Driven two-photon Jaynes–Cummings model with a Kerr term: bounds on ⟨a†²a²⟩

A doublet (σz = ±1, σ₊ = σ₋† = |↑⟩⟨↓|) couples to an untruncated oscillator a. In units of a's quantum,
H = a†a + 1.5σz + 0.2a†²a² + 0.4(a²σ₊ + a†²σ₋) + 1.5(σ₊ + σ₋).
Enclose ⟨a†²a²⟩ in the lowest of the states that H connects to |1,↓⟩ (one quantum).

Bounds are rounded outwards (lower ones down, upper ones up), and pivots are rounded down. Widths come from the printed numbers.

a²σ₊ annihilates |1,↓⟩, and σ₊ and a†²σ₋ alternately generate |1,↓⟩, |1,↑⟩, |3,↓⟩, |3,↑⟩, |5,↓⟩, …. In this chain d(n) = ⟨n|H|n⟩ and β(n) = ⟨n−1|H|n⟩², counting sites from 0.
|2j+1,↓⟩: d(2j) = (2j+1) − 1.5 + 0.2(2j+1)(2j) = 0.8j² + 2.4j − 0.5, β(2j) = 0.16(2j+1)(2j).
|2j+1,↑⟩: d(2j+1) = (2j+1) + 1.5 + 0.2(2j+1)(2j) = 0.8j² + 2.4j + 2.5, β(2j+1) = 2.25.
Thus d = −0.5, 2.5, 2.7, 5.7, 7.5, 10.5, 13.9, 16.9, … and β = 0, 2.25, 0.96, 2.25, 3.2, 2.25, 6.72, 2.25, ….

The lowest state is a trial state for H + εa†²a², whose lowest level therefore obeys E(ε) ≤ E(0) + ε⟨a†²a²⟩. So E(0) is needed from above, and E(±ε) from below. The state ψ = (100, −44, 12, −3, 1) has Σψ² = 12090 and Σdψ² = −5000 + 4840 + 388.8 + 51.3 + 7.5 = 287.6, and the links subtract 2(4400√2.25 + 528√0.96 + 36√2.25 + 3√3.2) ≥ 14353.3, so ⟨H⟩ ≤ (287.6 − 14353.3)/12090 ≤ −1.1634. Its own value of a†²a², (864 + 54 + 20)/12090 ≈ 0.0776, is no bound.

For ε = 0.05, d(2j) = j² + 2.5j − 0.5 and d(2j+1) = j² + 2.5j + 2.5. For any weight q > 0, a link can lower the energy by at most qψ(n)² + (β/q)ψ(n−1)², by a completed square. So H ≥ diag R, with R(n) = d(n) − q(n) − β(n+1)/q(n+1) and q(0) = 0. The weights q(2j) = 2j+1 and q(2j+1) = 6 give, for n ≥ 1,
R(2j) = j² + 2.5j − 0.5 − (2j+1) − 0.375 = j² + 0.5j − 1.875,
R(2j+1) = j² + 2.5j + 2.5 − 6 − 0.16(2j+2) = j² + 2.18j − 3.82.
Beyond site 4, R(n) ≥ R(5) = 4.54 ≥ x = −1.1601, so there the pivots of H − x, eliminated inwards by p(n) = d(n) − x − β(n+1)/p(n+1), are at least q(n). From q(5) = 6, rounding down:
p(4): 9.6601 − 2.25/6 → 9.2851
p(3): 7.1601 − 3.2/9.2851 → 6.8154
p(2): 4.1601 − 2.25/6.8154 → 3.8299
p(1): 3.6601 − 0.96/3.8299 → 3.4094
p(0): 0.6601 − 2.25/3.4094 → 0.0001
All are positive, so E(0.05) ≥ −1.1601.

For ε = −0.05, d(2j) = 0.6j² + 2.3j − 0.5 and d(2j+1) = 0.6j² + 2.3j + 2.5. The same q gives R(2j) = 0.6j² + 0.3j − 1.875 and R(2j+1) = 0.6j² + 1.98j − 3.82. Beyond site 4, R(n) ≥ R(5) = 2.54 ≥ x = −1.1682, and from q(5) = 6:
p(4): 7.6682 − 2.25/6 → 7.2932
p(3): 6.5682 − 3.2/7.2932 → 6.1294
p(2): 3.5682 − 2.25/6.1294 → 3.2011
p(1): 3.6682 − 0.96/3.2011 → 3.3683
p(0): 0.6682 − 2.25/3.3683 → 0.0002
So E(−0.05) ≥ −1.1682.

Hence ⟨a†²a²⟩ ≥ (−1.1601 + 1.1634)/0.05 = 0.066 and ⟨a†²a²⟩ ≤ (−1.1634 + 1.1682)/0.05 = 0.096. With more digits in the energies, and ⟨a†²a²⟩ ≈ 0.0799 as the scale:
last site kept | ε | lower | upper | width/⟨a†²a²⟩
2 | ±0.1 | 0.02 | 3.81 | 47
2 | ±0.01 | −0.36 | 0.51 | 11
2 | ±0.001 | −4.23 | 4.39 | 108
4 | ±0.1 | 0.066 | 0.100 | 0.43
4 | ±0.01 | 0.0772 | 0.0827 | 0.069
4 | ±0.001 | 0.068 | 0.092 | 0.30
7 | ±0.1 | 0.066 | 0.100 | 0.43
7 | ±0.01 | 0.0783 | 0.0815 | 0.040
7 | ±0.001 | 0.07970 | 0.08002 | 0.0040

The curvature −E″(0) ≈ 0.31 adds about 0.31|ε| to the width at small ε, while errors in the energies are divided by |ε|. From the row with last site 7 and ε = ±0.001, 0.07970 ≤ ⟨a†²a²⟩ ≤ 0.08002.